Quantum bond vibrations in the cation of heptatrienyl, C₇H₉⁺

In a Su–Schrieffer–Heeger model without Coulomb terms, 6 π electrons in all, each of spin ½, move on 7 carbon atoms, bonded along 1–2–3–4–5–6–7. The one-electron matrix h has −t on each of the 6 bonds, and each t is the coordinate of its own untruncated oscillator, with the potential (t − 1)²/κ and the quantum ω. In units of an unstrained bond's hopping, κ = 0.4 and ω = 0.1. Enclose the ground energy E, counted from the free oscillators' zero-point energy.

Bounds are rounded outwards (lower ones down, upper ones up), and both terms of a bond's energy are rounded so as to lower it. The tables' gaps come from the printed numbers.

At t = 1, det(x + h) = x(x² − 2)(x⁴ − 4x² + 2). The occupied Hückel levels are −1.848, −1.414, −0.765, which before rounding give −8.055. A Lewis structure that doubles 2–3, 4–5, 6–7, at t = 1.4, gives E ≤ −3·2.4 = −7.2.

At any geometry the electrons' energy is at least −tr|X| − μ, with X = h − μ, and tr|X| ≤ tr(A + XA⁻¹X)/2 for every matrix A > 0. That is quadratic in the t's, so H lies above a set of softened harmonic oscillators. For μ = 0 and a diagonal A, each atom adds −A/2. A bond gains −ct², with c the mean of 1/A on its two atoms, and its ground energy is −c/(1 − κc) + (ω/2)(√(1 − κc) − 1).
A = 1.7, as in McClelland's bound, gives E ≥ −7·0.85 − 6(0.7693 + 0.0063) = −10.6036. Better, take A = 1.4 on the two atoms with one bond and 1.8 on the five atoms with two bonds:
two bonds of type 1–2: c = 40/63, 1 − κc = 47/63, energy −0.8511 − 0.0069
four bonds of type 2–2: c = 5/9, 1 − κc = 7/9, energy −0.7143 − 0.006
So E ≥ −(2·1.4 + 5·1.8)/2 − 2·0.858 − 4·0.7203 = −10.4972.

From above, relaxing the bonds to t = 1 + κp, with p the bond order, moves the levels to −2.32, −1.80, −1.03, at an elastic cost of 1.122. From the unrounded levels, that determinant gives E ≤ −9.171, and mixing in states with one phonon and one electron–hole pair gives E ≤ −9.185 (10 ms). The unrounded levels' HOMO–LUMO gap goes from 0.765 to 1.029. The tables give upper minus lower bound relative to the upper bound's gain over Hückel, here 1.130. The choice A = |X|, with μ at the Fermi level, makes the inequality exact at one geometry. At the relaxed one its diagonal is 1.23, 1.74, 1.60, 1.67, 1.60, 1.74, 1.23. The first two rows are worked above, and each later bound is a separate certificate with a full matrix A.
A | E ≥ | gap
a number | −10.6036 | 126%
by number of bonds | −10.4972 | 116%
|X| with every t ≈ 1.27 | −9.257 | 6.4%
|X| at the relaxed geometry | −9.233 | 4.2%
optimized (40 ms) | −9.233 | 4.2%

At the relaxed geometry the comparison potential touches the true one and is convex, so for classical nuclei that geometry is the global minimum (to 10⁻⁶ in energy). The optimized A leaves frequencies of 0.72, 0.74, 0.77, 0.83, 0.87, 0.88 times ω. Against the determinant it loses 0.062, 1.2% of that in the potential's minimum and 98.8% in zero-point energy, while the phonon admixture gains 0.014. Uncertified:
bonds | Hückel p | relaxed t | mean t in the lower bound
1–2, 6–7 | 0.82 | 1.33 | 1.33
2–3, 5–6 | 0.54 | 1.21 | 1.21
3–4, 4–5 | 0.65 | 1.26 | 1.26

one change | range of relaxed t | E ≥, relaxed A | E ≥, optimized A | E ≤ | gap
ω = 0.03 | as above | −9.190 | −9.190 | −9.175 | 1.3%
ω = 0.3 | as above | −9.357 | −9.350 | −9.209 | 12%
ω = 0.5 | as above | −9.480 | −9.463 | −9.229 | 20%
ω = 1 | as above | −9.789 | −9.730 | −9.266 | 38%
κ = 0.1 | 1.05 to 1.08 | −8.350 | −8.350 | −8.337 | 4.6%
κ = 0.2 | 1.11 to 1.17 | −8.645 | −8.645 | −8.619 | 4.6%
κ = 0.3 | 1.16 to 1.25 | −8.939 | −8.939 | −8.902 | 4.4%
κ = 1.2 | 1.56 to 2.05 | −11.594 | −11.584 | −11.461 | 3.6%
κ = 1.5 | 1.67 to 2.32 | unstable | −12.475 | −12.320 | 3.6%